The second electron miniband of a nonpolar GaN/AlGaN superlattice with ten layers in 15.2 nm

At zero in-plane momentum, an electron's envelope u(z) has H = −(d/dz) p (d/dz) + V, with p = (38.1/m) meV nm² for a relative mass m. These model layers repeat without end:

layer | material | d (nm) | V (meV) | m
1 | Al0.5Ga0.5N | 0.8 | 850 | 0.26
2 | GaN | 2.5 | 0 | 0.2
3 | Al0.5Ga0.5N | 0.8 | 850 | 0.26
4 | GaN | 2 | 0 | 0.2
5 | Al0.5Ga0.5N | 0.5 | 850 | 0.26
6 | GaN | 2.5 | 0 | 0.2
7 | Al0.5Ga0.5N | 0.8 | 850 | 0.26
8 | GaN | 2.5 | 0 | 0.2
9 | Al0.5Ga0.5N | 0.8 | 850 | 0.26
10 | GaN | 2 | 0 | 0.2

Enclose miniband 2 for all Bloch vectors, in meV.

All bounds are rounded outwards (lower ones down, upper ones up). Widths, gaps and percentages come from the printed bounds.

A free (Neumann) cut lets u jump, so it can only lower the levels. A hard (Dirichlet) one forces u = 0, and can only raise them. Neither leaves any dependence on the Bloch vector. Cutting all ten interfaces leaves boxes with levels V + p(jπ/d)², from j = 0 if free and j = 1 if hard. Here p ≈ 146.54, 190.5, 146.54, 190.5, 146.54, 190.5, 146.54, 190.5, 146.54, 190.5 and pπ²/d² ≈ 2260, 301, 2260, 470, 5785, 301, 2260, 301, 2260, 470. Rounded outwards, the free levels start 0, 0, 0 and the hard ones 301, 301, 301.

Cutting through the middles of layers 1, 3, 5, 7 and 9 leaves five wells.

between layers | lowest free levels ≥ | lowest hard levels ≤
1 and 3 | 120.5, 478.4 | 172.6, 694.7
3 and 5 | 141.3 | 260.2
5 and 7 | 108.5, 458.9 | 184.9
7 and 9 | 120.5, 478.4 | 172.6, 694.7
9 and 1 | 157.8 | 240.0

Sorted, these put miniband 2 in [120.5, 172.6] and miniband 3 above 120.5, which doesn't separate them.

Each level is certified by a count. A layer's solution with end values u and w gives ⟨H − E⟩ = a(u² + w²) − 2buw, where q = √(|E − V|/p), a = pq cot qd and b = pq/sin qd (hyperbolic if E < V). Adding these forms gives an exact Schur complement, a cyclic matrix in which neighbouring interfaces couple by −b (the last by +b if u is antiperiodic). So the levels below E number Σ ⌊qd/π⌋, over layers with E > V, plus that matrix's negative pivots (Wittrick–Williams).

By Floquet theory the bottom of miniband 2 is the second antiperiodic level. At E = 134.6, with p and q unrounded in the later columns:

layer | E − V | q | qd | a | b
1 | −715.4 | 2.2095 | 1.768 | 343.225 | 113.884
2 | 134.6 | 0.8406 | 2.101 | −93.959 | 185.660
3 | −715.4 | 2.2095 | 1.768 | 343.225 | 113.884
4 | 134.6 | 0.8406 | 1.681 | −17.742 | 161.109
5 | −715.4 | 2.2095 | 1.105 | 403.614 | 240.978
6 | 134.6 | 0.8406 | 2.101 | −93.959 | 185.660
7 | −715.4 | 2.2095 | 1.768 | 343.225 | 113.884
8 | 134.6 | 0.8406 | 2.101 | −93.959 | 185.660
9 | −715.4 | 2.2095 | 1.768 | 343.225 | 113.884
10 | 134.6 | 0.8406 | 1.681 | −17.742 | 161.109

From the interface before layer 1, the diagonal is 325.483, 249.266, 249.266, 325.483, 385.872, 309.655, 249.266, 249.266, 249.266, 325.483 and the corner entry 161.109. These rounded entries have pivots 325, 209, 84.7, 172, 235, 62.8, −300, 293, 131, 0.80, of the same signs as the exact ones, so the count is 0 + 1 = 1 and the bottom is above 134.6.

The top of miniband 2 is the second periodic level. At E = 139.5:

layer | E − V | q | qd | a | b
1 | −710.5 | 2.2019 | 1.762 | 342.29 | 114.23
2 | 139.5 | 0.8557 | 2.139 | −104.15 | 193.45
3 | −710.5 | 2.2019 | 1.762 | 342.29 | 114.23
4 | 139.5 | 0.8557 | 1.711 | −23.08 | 164.64
5 | −710.5 | 2.2019 | 1.101 | 402.91 | 241.29
6 | 139.5 | 0.8557 | 2.139 | −104.15 | 193.45
7 | −710.5 | 2.2019 | 1.762 | 342.29 | 114.23
8 | 139.5 | 0.8557 | 2.139 | −104.15 | 193.45
9 | −710.5 | 2.2019 | 1.762 | 342.29 | 114.23
10 | 139.5 | 0.8557 | 1.711 | −23.08 | 164.64

From the interface before layer 1, the diagonal is 319.21, 238.14, 238.14, 319.21, 379.83, 298.76, 238.14, 238.14, 238.14, 319.21 and the corner entry −164.64. These rounded entries have pivots 319, 197, 48.4, 49.8, −165, 652, 181, 166, 12.6, −36.2, of the same signs as the exact ones, so the count is 0 + 2 = 2 and the top is below 139.5.

Bisecting on the same count gives the levels for each choice of cut:

cut at | bottom ≥ | top ≤ | excess over the last row's width | time
every interface | 0 | 301 | 6119% | –
every barrier | 120.5 | 172.6 | 976% | 0.5 s
middle of layer 1 only | 130.5 | 144.6 | 191% | 0.2 s on average
middle of layer 2 only | 134.3 | 145.6 | 133% | –
middle of layer 3 only | 128.5 | 145.0 | 241% | –
middle of layer 4 only | 133.21 | 139.97 | 40% | –
middle of layer 5 only | 132.55 | 139.72 | 48% | –
middle of layer 6 only | 125.3 | 141.9 | 243% | –
middle of layer 7 only | 128.1 | 143.4 | 216% | –
middle of layer 8 only | 133.17 | 140.11 | 43% | –
middle of layer 9 only | 134.21 | 139.46 | 8.5% | –
middle of layer 10 only | 134.22 | 140.48 | 29% | –
no cut | 134.61 | 139.45 | – | 0.2 s

The free cut in layer 7 loses about 6.5 at the bottom. Adding γu² just after it and subtracting γu² just before it changes nothing in the uncut crystal, but makes the bound 133.74 at γ = 140, 134.61 at γ = 280 and 133.98 at γ = 550 meV nm. These γ are chosen from the uncut crystal's edge state, as about half, once and twice its p(du/dz)/u ≈ 277 there.

With no cut, the bottom is also at most 134.62 and the top at least 139.44, so the width lies in [4.82, 4.84]. Miniband 1 ends in [122.75, 122.76], so the gap below lies in [11.85, 11.87]. Miniband 3 starts in [145.57, 145.58], so the gap above lies in [6.12, 6.14].